Stark shift of 3-fluorothiophenol at 10 kV/cm

Treat 3-fluorothiophenol (SMILES Fc1cccc(S)c1), with the dihedral C(on the substituted side)–C–S–H near 0°, as a rigid rotor with principal axes a, b and c, ignoring nuclear spin and any torsion or inversion (whose tunnelling can average away a component of a real dipole). Its calculated dipole (B3LYP/def2-SVPD) is 0.32 D along the a axis and 0.53 D along the b axis. With no angular momentum about the field, a state is a function of the field's direction n = (x, y, z) in the frame (a, b, c). In GHz, with its rounded rotational constants, a coupling of 0.5034 per D·kV/cm and L = −i n×∇ on the unit sphere,

H = 3.4 L_x² + 1.17 L_y² + 0.868 L_z² − 1.61x − 2.67y.

Bound its lowest eigenvalue E, and how well 10 kV/cm orients the dipole. All claims are about this model, not about experiment.

Bounds, including derived ones and any figure marked "at least", are rounded outwards (lower ones down, upper ones up), and the field term's minimum is rounded down. Gaps and percentages come from the printed bounds.

The field term alone gives E ≥ −3.11786. To use the kinetic energy, take Barta's bound E ≥ min Hψ/ψ with ψ = exp(k·n). The linear part of this local energy is (2.038k_x − 1.61)x + (4.268k_y − 2.67)y, when k_z = 0, and the rest is −3.4(n×k)_x² − 1.17(n×k)_y² − 0.868(n×k)_z². Cancelling the linear part, with k ≈ (0.79, 0.626, 0), proves E ≥ −2.07. The better choice k = (0.45, 0.44, 0) has

Hψ/ψ ≈ −0.6929x − 0.7921y − 0.168x² + 0.3437xy − 0.1758y² − 0.8952z².

Add 0.896(x² + y² + z² − 1), which is zero, and complete the squares:

0.728(x + 0.2361y − 0.4759)² + 0.6797(y − 0.4624)² + 0.000835z² − 1.2062.

Done in exact fractions, this gives E ≥ −1.207.

From above, k = (0.62, 0.55, 0) has |⟨n⟩| = coth 2|k| − 1/(2|k|) = 0.472108, with |k| = 0.828794, and energy (0.472108/0.828794)(1.019·0.62² + 2.134·0.55² − 1.61·0.62 − 2.67·0.55). Hence E ≤ −0.8142.

For a convergent ladder, keep the spherical harmonics up to J, and within the rest replace the field term by its minimum, about −3.11786. That lowers H and leaves only shell J + 1 coupled; higher shells lie above 0.868(J + 2)(J + 3) − 3.11786. At J = 0 the coupled levels solve E = −1.61²/[3(−1.080 − E)] − 2.67²/[3(1.150 − E)], the rest of shell 1 lies at 1.452, and the bound is the least of all these.

J | lower | Ritz (upper) | gap/|E| | time
0 | −1.9 | 0 | 231% | 6 ms
1 | −0.847 | −0.777 | 8.5% | 4 ms
2 | −0.82344 | −0.82256 | 0.11% | 6 ms
3 | −0.8232686 | −0.8232637 | 0.00060% | 5 ms
4 | −0.82326794 | −0.82326792 | 2.4×10⁻⁶% | 6 ms

So the exponentials miss E by 47% from below and 1.1% from above, and the ladder passes them at J = 1 and J = 2. Second-order perturbation theory, −(1.61²/2.038 + 2.67²/4.268)/3 = −0.981, is too low by at least 0.15. Harmonic libration about the field, with quanta 2.326 and 4.183, gives half their sum less 3.11786, or 0.1366, too high by at least 0.95. Taken alone, the dipole along a gives [−0.37484, −0.37483] and the dipole along b gives [−0.51515, −0.51514]; their sum is too low by at least 0.066.

E is concave in the field, and its slope against the relative field is −√(1.61² + 2.67²)⟨cos⟩, for the angle between dipole and field. At 9.9 and 10.1 kV/cm it is at least −0.80902 and −0.837597, against at most −0.823267 midway. So (−0.80902 + 0.823267)/0.01 ≤ √(1.61² + 2.67²)⟨cos⟩ ≤ (−0.823267 + 0.837597)/0.01, and for 3-fluorothiophenol ⟨cos⟩ lies in [0.4569, 0.4597]. The last Ritz state has ⟨n⟩ = (0.356, 0.32, 0), uncertified, for a dipole along (0.516, 0.856, 0). The next eigenvalue of this H, 2.038 above E without a field, lies in [1.904001, 1.904003] by the last row's matrices, which is 2.72726 to 2.72728 above it.

Gaps and ratios use the printed bounds unless stated. Intermediate decimals and uncertified values are each rounded from full precision, but the libration estimate uses the printed ones. The comparisons with E use the table's best bounds, which are tighter than the worked exponentials'.